Delsarte–Yudin bounds for 25 particles on the sphere S² with the double-Gaussian potential exp(−0.6r²) − 0.5 exp(−1.8r²)

N = 25 classical particles lie on the unit sphere in ℝ³, and r is the chord between two. The energy E sums exp(−0.6r²) − 0.5 exp(−1.8r²) over all 300 pairs, and E₀ is its minimum. Particles may coincide.

Bounds, including those on the energy's second difference in N, are rounded outwards (lower ones down, upper ones up). Gaps and the slack on the trial come from the printed bounds.

Write exp(−0.6r²) − 0.5 exp(−1.8r²) as f(t), with t = x·y = 1 − r²/2. The zonal polynomials of S² are P₁ = t, P₂ = (3t² − 1)/2, P₃ = (5t³ − 3t)/2, P₄ = (35t⁴ − 30t² + 3)/8, P₅ = (63t⁵ − 70t³ + 15t)/8, … By the addition theorem, each structure factor S_k = 1 + (2/25) Σ_pairs P_k(t) is a sum of squares. For h = Σ c_k P_k,
E = 312.5 c₀ − 12.5 h(1) + Σ_pairs (f − h) + 12.5 Σ_(k≥1) c_k S_k,
so E₀ ≥ 312.5 c₀ − 12.5 h(1) if h ≤ f and c₁, c₂, … ≥ 0. Numerically f = 0.309 + 0.266 P₁ + 0.0223 P₂ − 0.0462 P₃ − 0.0321 P₄ − 0.0133 P₅ − 0.00427 P₆ + … The negative P₃ term rules out h = f.

Linear programs find h, and interval arithmetic proves h ≤ f. The dual optimum (uncertified) gives a particle w partners at each contact point t, and its first negative S_k shows the least degree worth trying next.
degree | t (w) with w ≥ 0.01 | f(t) | lower bound | next S_k ≤ −0.002 (k ≤ 30) | seconds
1 | −0.337 (18.7), 1 (5.3) | 0.197, 0.5 | 79.1672 | – | 0.05

The best of 300 descents puts the particles on 4 sites, to within r = 0.02: 1 site holding 7 and 3 sites holding 6. Pairs of sites lie at t = −0.364 (×3), −0.301 (×3). Its S_k start 0.0079, 0.10, 14, 6.4, 0.17, 9.9. Its verified energy gives 79.1672 ≤ E₀ ≤ 79.2173. Random positions average 92.84, so the correlation energy (the amount that the upper bound saves) is 13.62. Relative to the correlation energy, the gap is 0.37% at degree 1.

A short certificate is exactly
h = 0.273333 + 0.22666 P₁,
with h ≤ f proved on 9 subintervals. It has h(1) = 0.499993 against f(1) = 0.5, so E₀ ≥ 79.1666. Its slack on the trial is 0.0507. From unrounded values, S₁ supplies 44.5% of that. The table shares out the rest, assigning the trial's pairs to the nearest local minimum of f − h.
t | P₁ | f | h | pairs | share of slack
−0.337 | −0.337 | 0.196949 | 0.196949 | 234 | 54.6%
1 | 1 | 0.500000 | 0.499993 | 66 | 0.9%

The same h gives E₀ ≥ 0.1366665N² − 0.2499965N for every N.
N | lower | trial's sites × occupancy | upper
23 | 66.5466 | 3×6 + 1×5 | 66.5898
24 | 72.719988 | 4×6 | 72.720836
25 | 79.1666 | 1×7 + 3×6 | 79.2173
26 | 85.8866 | 2×7 + 2×6 | 85.9493
27 | 92.8799 | 3×7 + 1×6 | 92.9241
With the best bounds for 25, this puts E₀(26) − 2E₀(25) + E₀(24) between 0.17 and 0.34.

Must particles come close? If all pairs have r ≥ r₀, h ≤ f is only needed there, and degree 30 gives E ≥ 79.1781 for r₀ = 0.02 and E ≥ 79.2354 for r₀ = 0.05. The last exceeds the upper bound, so every ground state has a pair with r < 0.05.